Two electrons in a prolate quantum dot

Two electrons in a trap with frequencies 3, 3 and 1 have the relative Hamiltonian H = p² + ¼[9(x² + y²) + z²] + λ/r on ℝ³, in oscillator units, with λ = 9. E₁ ≤ E₂ ≤ … are its singlet levels that are odd in z, with angular momentum 1 about that axis.

Bounds, including ρ, are rounded outwards (lower ones down, upper ones up). Gaps come from the printed numbers.

At λ = 0, the levels (i + ½) + 3(j + 1), with i odd and j = 1, 3, …, begin with 7.5 at (1, 1), 9.5 at (3, 1), 11.5 at (5, 1), 13.5 at (1, 3), 13.5 at (7, 1) and 15.5 at (3, 3). The tangent 9/r ≥ 13.5/2.83 − 4.5r²/2.83³ takes 0.7942 off each squared trap frequency, leaving modes 0.4537 and 2.8646. So E₁ ≥ 11.180 from 4.7703 + 1.5 × 0.4537 + 2 × 2.8646 and E₂ ≥ 12.087 from 4.7703 + 3.5 × 0.4537 + 2 × 2.8646.

Trial functions are rᵏ Y(l, m = 1) exp(−0.425r²), with θ the angle from the z axis and |l| ≤ k ≤ D. H sends rᵏ to [l(l + 1) − k(k + 1)]rᵏ⁻² + λrᵏ⁻¹ + (1.7k + 2.55)rᵏ + (1.5275 − 2 cos²θ)rᵏ⁺², and between l = 2, 4 and 6, cos²θ has diagonal 3/7, 37/77, 27/55 and couplings √(8/147) and √(280/4719).

Levels rise with λ, and if Eₙ₊₁ ≥ ρ, a state with mean η < ρ and variance σ² proves Eₙ ≥ η − σ²/(ρ − η). So start from E₆ ≥ 15.5, and raise λ while the Ritz value of E₅ (D = 28) stays under that.
λ | Ritz values just below η | η − σ²/(ρ − η) | from here on
4.25 | 9.65, 11.34, 13.13, 14.97 | 15.4601 − (8.1×10⁻⁶)/(15.5 − 15.4601) | E₅ ≥ 15.459
5.5 | 10.20, 11.85, 13.60 | 15.3982 − 0.00027/(15.459 − 15.3982) | E₄ ≥ 15.393

At λ = 9, take ρ = 15.393. On the lowest three Ritz vectors, each negative eigenvalue μ of H − ρ against (H − ρ)² gives one of Lehmann's lower bounds ρ + 1/μ, from E₃ down. E₁'s gap is relative to its Coulomb shift 4.13.
D | functions | E₃ | E₂ | E₁ | σ² for E₁ | gap | time
4 | 4 | [11.88, 20.17] | ≤ 16.034 | ≤ 12.397 | 3.1 | – | 8 ms
6 | 9 | [12.30, 18.10] | [9.91, 14.42] | ≤ 11.896 | 1.6 | – | 9 ms
8 | 16 | [12.96, 16.38] | [11.46, 13.72] | ≤ 11.708 | 0.69 | – | 10 ms
12 | 36 | [13.29, 15.16] | [11.62, 13.29] | [5.30, 11.64] | 0.062 | 154% | 30 ms
16 | 64 | [14.05, 14.91] | [13.184, 13.231] | [11.62798, 11.62880] | 0.0025 | 0.020% | 50 ms
24 | 144 | [14.8735, 14.8761] | [13.227553, 13.227580] | [11.62869528, 11.62869559] | 1.1×10⁻⁶ | 7.5×10⁻⁶% | 0.11 s
32 | 256 | [14.8760538, 14.8760555] | [13.227577881, 13.227577891] | [11.628695559, 11.628695560] | 2.3×10⁻¹⁰ | 2.4×10⁻⁸% | 0.22 s
For E₁ alone, ρ = 12.087 would have served too. E₁'s trial state has weights 0.4128, 0.3876, 0.1513, 0.0389, 0.0078, 0.0013, 0.0002 in l = 2, 4, 6, 8, 10, 12, 14, and under 0.0001 in each other l.